Sums of squares for a spin-½ chain with XIZ, YYX, ZZ and X terms

Each site n ∈ ℤ has a spin ½, with Pauli matrices Xₙ, Yₙ, Zₙ, and

H = Σₙ [XₙZₙ₊₂ + YₙYₙ₊₁Xₙ₊₂ + 1.5 ZₙZₙ₊₁ − 1.5 Xₙ].

Bound the ground-state energy per site, e, by writing H as a constant plus squares.

Bounds are rounded outwards (lower ones down, upper ones up), but values after ≈ are rounded to the nearest. Gaps come from the printed numbers.

Term by term, e ≥ −5. Anticommuting terms do better, with a term shared among its translates where that helps: (1.5Z₁Z₂ + Y₂Y₃X₄ − 1.5X₂)² = 5.5 and (0.5X₁Z₃ + 0.5X₃Z₅)² = 0.5, so e ≥ −√5.5 − √0.5 ≥ −3.053.

A square A†A has a nonnegative mean, and a Pauli string's lies in [−1, 1]. Write ≃ for equality once summed over translates.
A = 12 − 6X₃ − 2Z₃ + 7Z₂Z₃ + 4X₁Z₃ + 2X₂Z₄ + 6Y₃Y₄X₅ has A†A = 289 − 16X₁ − 28Z₂ − 144X₃ − 48Z₃ + 56X₁Z₂ + 168Z₂Z₃ + 96X₁Z₃ + 48X₂Z₄ − 24X₂X₃Z₄ − 8X₂Z₃Z₄ + 144Y₃Y₄X₅ + 16X₁X₂Z₃Z₄ ≃ 289 − 160X₁ − 76Z₁ + 56X₁Z₂ + 168Z₁Z₂ + 144X₁Z₃ − 24X₁X₂Z₃ − 8X₁Z₂Z₃ + 144Y₁Y₂X₃ + 16X₁X₂Z₃Z₄.
B = 3 − 3X₂ + 2Z₂ + 3Z₃ + 2Z₂Z₃ − 2X₁Z₃ + 2X₂Z₄ has B†B = 43 − 12X₁ − 18X₂ + 24Z₂ + 26Z₃ − 12Z₄ − 8X₁Z₂ − 18X₂Z₃ + 24Z₂Z₃ − 12X₁Z₃ + 12X₂Z₄ + 12X₁X₂Z₃ − 8X₁Z₂Z₃ + 12X₂Z₃Z₄ − 8X₁X₂Z₃Z₄ ≃ 43 − 30X₁ + 38Z₁ − 26X₁Z₂ + 24Z₁Z₂ + 12X₁X₂Z₃ + 4X₁Z₂Z₃ − 8X₁X₂Z₃Z₄.
The summand of H is then ≃ (3/440) A†A + (3/220) B†B − 225/88 − (3/110) X₁Z₂ + (3/110) Z₁Z₂ + (1/55) X₁Z₃ + (1/55) Y₁Y₂X₃, so e ≥ −225/88 − 3/110 − 3/110 − 1/55 − 1/55 = −233/88 ≈ −2.6477.

Matrix-product states of bond dimension χ give e ≤ −2.023 (χ = 2), −2.097 (χ = 4), −2.101 (χ = 8) and −2.102 (χ = 16 to 32). From its unrounded means, the best has ⟨A†A⟩ = 48.5 and ⟨B†B⟩ = 11.624. With their weights these contribute 0.331 + 0.159 = 0.490 to its excess of about 0.546 over −233/88, and the leftover strings the rest. The best product state found has −1.922, which puts the correlation energy at about 0.180. Gaps to −2.102 below are fractions of that.

A semidefinite program finds the best squares built from all strings, of limited length, in a window of sites, with leftover terms of H bounded by their size:

most factors | most sites spanned | window | strings | e ≥ | gap | time
1 | 1 | 4 | 13 | −3.469 | 759% | 0.01 s
1 | 1 | 12 | 37 | −3.467 | 758% | 0.02 s
2 | 2 | 4 | 40 | −2.429 | 182% | 0.02 s
2 | 2 | 10 | 112 | −2.336 | 130% | 0.3 s
2 | 3 | 6 | 100 | −2.207 | 58% | 0.2 s
3 | 3 | 4 | 112 | −2.300 | 110% | 0.1 s
3 | 3 | 6 | 208 | −2.171 | 38% | 2 s
2 | 3 | 10 | 184 | −2.188 | 48% | 2 s

So −2.171 ≤ e ≤ −2.102. The lower bound comes from the row (3, 3, 6), by a separate certificate that is not printed. The row (2, 3, 6) falls from −2.207 to −2.227 when the squares may not use ZₙZₙ₊₂ anywhere, −2.226 without Yₙ, −2.223 without ZₙZₙ₊₁, −2.221 without YₙXₙ₊₁, −2.220 without Zₙ, −2.218 without YₙZₙ₊₁, −2.214 without Xₙ and −2.214 without ZₙXₙ₊₁. Other strings, which it uses no more than these, were not tested.

uncertified mean | best row's optimum | trial state
XₙZₙ₊₂ | −0.250 | −0.193
YₙYₙ₊₁Xₙ₊₂ | −0.426 | −0.332
ZₙZₙ₊₁ | −0.716 | −0.708
Xₙ | 0.281 | 0.343
Zₙ | 0.052 | 0.058
XₙZₙ₊₁ | 0.249 | 0.223
XₙXₙ₊₁Zₙ₊₂ | 0.008 | 0.026
XₙZₙ₊₁Zₙ₊₂ | −0.249 | −0.282
XₙXₙ₊₁Zₙ₊₂Zₙ₊₃ | 0.051 | −0.036